Casimir bounds for Cu₈Cr₄ as a 12-site fragment of the face-centred cubic lattice

Sites 1, 2, 3, 4, 6, 8, 9, 11 are Cu²⁺ (s = 1/2); sites 5, 7, 10, 12 are Cr³⁺ (s = 3/2). H = Σ J Sᵢ·Sⱼ over 20 bonds (model values, cm⁻¹):
J = 60 on 1–6, 1–8, 2–6, 2–9, 3–8, 3–11, 4–9, 4–11, 6–8, 6–9, 8–11, 9–11
J = 10 on 1–5, 2–7, 3–10, 4–12, 5–8, 7–9, 8–10, 9–12
Bound E₀, the lowest of its 65,536 energies, by splitting H into solvable pieces.

Bounds are rounded outwards (lower ones down, upper ones up). Gaps, the slack and its shares come from the printed numbers.

If H is a sum of pieces, E₀ is at least the sum of their lowest eigenvalues. S(A) sums the spins on the sites A, so S(A)² = Σ s(s+1) + 2Σ Sᵢ·Sⱼ. Two such spins of sizes a and b, coupled to c (written a ⊗ b → c), have S(A)·S(B) = [c(c+1) − a(a+1) − b(b+1)]/2. Images are under the 4 symmetries generated by (1 2)(3 4)(5 7)(8 9)(10 12) and (1 3)(2 4)(5 10)(6 11)(7 12).

Minimizing each bond, E₀ ≥ −8×10×(1/2)×(3/2 + 1) − 12×60×(1/2)×(1/2 + 1) = −640. That would need S₈·S(1,3,5,6,10,11) = −4×0.75 − 2×1.25 = −5.5, below its minimum −3.

A star is a site with some of its neighbours. A linear program shares the couplings among stars:
  10 S₈·S(1,3,5,6,10,11) ≥ −10×(1/2)×(5 + 1) = −30; likewise S₉·S(2,4,6,7,11,12)
  50 S₆·S(1,2,8,9) ≥ −50×(1/2)×(2 + 1) = −75; likewise S₁₁·S(3,4,8,9)
  10 S₁·S(5,6,8) ≥ −10×(1/2)×(5/2 + 1) = −17.5; likewise S₂·S(6,7,9), S₃·S(8,10,11) and S₄·S(9,11,12)
  40 S₈·S(1,3) ≥ −40×(1/2)×(1 + 1) = −40; likewise S₉·S(2,4)
Pairs in several pieces get their full J: 50 + 10 = 60 on 1–6, 6–8; 40 + 2×10 = 60 on 1–8 (and pairs equivalent by symmetry). So E₀ ≥ −2×30 − 2×75 − 4×17.5 − 2×40 = −360. No weights do better: ⟨Sᵢ·Sⱼ⟩ = −0.75 on 1–5, 2–7, 3–10, 4–12, 5–8, 7–9, 8–10, 9–12; −0.5 on 1–6, 1–8, 2–6, 2–9, 3–8, 3–11, 4–9, 4–11; −0.25 on 6–8, 6–9, 8–11, 9–11 obeys all such inequalities at this energy. But it makes S(1,6,8)² = 2.25 + 2×(−2×0.5 − 0.25) = −0.25, below its minimum 0.75.

Adding triangles:
  5 S₈·S(5,6,10,11) ≥ −5×(1/2)×(4 + 1) = −12.5; likewise S₉·S(6,7,11,12)
  5 S₁·S(5,6) ≥ −5×(1/2)×(2 + 1) = −7.5; likewise S₂·S(6,7), S₃·S(10,11) and S₄·S(11,12)
  2.5 S(1,5,8)² ≥ 2.5×(1/2)×(3/2) = 1.875; likewise S(2,7,9)², S(3,8,10)² and S(4,9,12)²
  27.5 S(1,6,8)² ≥ 27.5×(1/2)×(3/2) = 20.625; likewise S(2,6,9)², S(3,8,11)² and S(4,9,11)²
Pairs in several pieces get their full J: 2×5 = 10 on 1–5, 5–8; 55 + 5 = 60 on 1–6, 1–8, 6–8 (and pairs equivalent by symmetry). Subtract the squares' s(s+1) terms, 350×0.75 + 10×3.75 = 300. So E₀ ≥ −2×12.5 − 4×7.5 + 4×1.875 + 4×20.625 − 300 = −265. Bicliques such as S(1,8)·S(5,6) gain nothing.

S(A)², S(B)² and S(A)·S(B) commute, so mixed pieces are solvable too, bonded or not:
  −(30/7) S(1,8)·S(2,9,11) + (15/14) S(1,8)² + (10/7) S(2,9,11)² is least at 1 ⊗ 3/2 → 5/2: −(30/7)×(3/2) + (15/14)×2 + (10/7)×(15/4) = 15/14 [4 images]
  (10/7) S(1,8)·S(5,6,11) + (5/2) S(1,8)² is least at 1 ⊗ 5/2 → 3/2: (10/7)×(−7/2) + (5/2)×2 = 0 [4 images]
  (240/7) S₆·S(1,2,8,9) + (30/7) S(1,2,8,9)² is least at 1/2 ⊗ 2 → 3/2: (240/7)×(−3/2) + (30/7)×6 = −180/7 [2 images]
  (60/7) S(1,8)·S(5,6) + (90/7) S(1,8)² is least at 1 ⊗ 2 → 1: (60/7)×(−3) + (90/7)×2 = 0 [4 images]
  (55/7) S(1,6,8)² ≥ (55/7)×(1/2)×(3/2) = 165/28; likewise S(2,6,9)², S(3,8,11)² and S(4,9,11)²
Pairs in several pieces get their full J: 60/7 − 2×30/7 = 0 on 1–2, 1–9; 60/7 + 10/7 = 10 on 1–5, 5–8; 240/7 + 110/7 + 60/7 + 10/7 = 60 on 1–6; 180/7 + 110/7 + 60/7 + 5 + 20/7 + 15/7 = 60 on 1–8; 20/7 + 10/7 − 30/7 = 0 on 1–11; 240/7 + 110/7 + 60/7 + 20/7 + 2×10/7 − 30/7 = 60 on 6–8; 2×60/7 − 4×30/7 = 0 on 8–9 (and pairs equivalent by symmetry). Subtract the squares' s(s+1) terms, (1940/7)×(3/4) = 1455/7. So E₀ ≥ 4×15/14 − 2×180/7 + 4×165/28 − 1455/7 = −1620/7.

Any state's mean energy bounds E₀ from above. A collinear state with 5, 6, 7, 10, 11, 12 down frustrates 1–8, 2–9, 3–8, 4–9 and gives −8×15 − 8×7.5 + 4×15 = −120. In a coupled state Sᵢ acts as gᵢS(A) (projection theorem), with g = 1 at first. Joining A to B adds the energy K times the product S(A)·S(B), where K = Σ J gᵢgⱼ over the bonds between them:
  Align S(3,4,8) to 3/2: g = 1/3, inner bonds 60×0.25 = 15.
  Align S(5,10,12) to 9/2: g = 1/3.
  S₂ with S₉, 1/2 ⊗ 1/2 → 0: product (0 − 0.75 − 0.75)/2 = −0.75, K = 60, energy −45.
  S₁ with S₆, 1/2 ⊗ 1/2 → 0: product (0 − 0.75 − 0.75)/2 = −0.75, K = 60, energy −45.
  S(3,4,8) with S₁₁, 3/2 ⊗ 1/2 → 1: product (2 − 3.75 − 0.75)/2 = −1.25, K = 3×60×(1/3) = 60, energy −75; g scales by (3.75 − 1.25)/2 = 5/4 and −1/4.
  S(3,4,8,11) with S₇, 1 ⊗ 3/2 → 5/2: product (8.75 − 2 − 3.75)/2 = 1.5, K = 0, energy 0; g scales by (2 + 1.5)/8.75 = 2/5 and 3/5.
  S(3,4,7,8,11) with S(5,10,12), 5/2 ⊗ 9/2 → 2: product (6 − 8.75 − 24.75)/2 = −13.75, K = 4×10×(1/6)×(1/3) = 20/9, energy −275/9.
So E₀ ≤ 15 − 2×45 − 75 − 275/9 = −1625/9, with S = 2 carried by S(3,4,5,7,8,10,11,12).

method | certified E₀ | relative gap to −201.31
20 bonds | ≥ −640.00 | 218%
+ 156 stars | ≥ −360.00 | 79%
+ 8 triangles | ≥ −265.00 | 32%
+ 5 bicliques | ≥ −265.00 | 32%
18 pieces as above | ≥ −231.43 | 15%
SDP, ⟨O†O⟩ ≥ 0 for O linear in the spins (21 moments, <0.1 s) | ≥ −349.59 | 74%
SDP, O quadratic (479 moments, 0.4 s) | ≥ −214.47 | 6.5%
collinear | ≤ −120.00 | 40%
coupled | ≤ −180.55 | 10%
matrix-product state (41 multiplets kept, S = 5, 3 s) | ≤ −201.31 | 0

Uncertified ⟨Sᵢ·Sⱼ⟩, averaged over images, in the matrix-product state (coupled state in brackets): −0.62 (−0.38) on 1–5, −0.33 (−0.40) on 1–6, −0.15 (−0.13) on 1–8, −0.37 (−0.38) on 5–8, −0.19 (−0.10) on 6–8. The last split's slack, −201.31 + 231.43 = 30.12, divides among its pieces by how far their means in that state (from unrounded correlations) exceed their minima:
piece | mean | minimum | share with images
−(30/7) S(1,8)·S(2,9,11) + (15/14) S(1,8)² + (10/7) S(2,9,11)² | 3.58 | 15/14 | 33%
(60/7) S(1,8)·S(5,6) + (90/7) S(1,8)² | 2.34 | 0 | 31%
(55/7) S(1,6,8)² | 7.1 | 165/28 | 16%
(240/7) S₆·S(1,2,8,9) + (30/7) S(1,2,8,9)² | −23.8 | −180/7 | 13%
(10/7) S(1,8)·S(5,6,11) + 2.5 S(1,8)² | 0.50 | 0 | 7%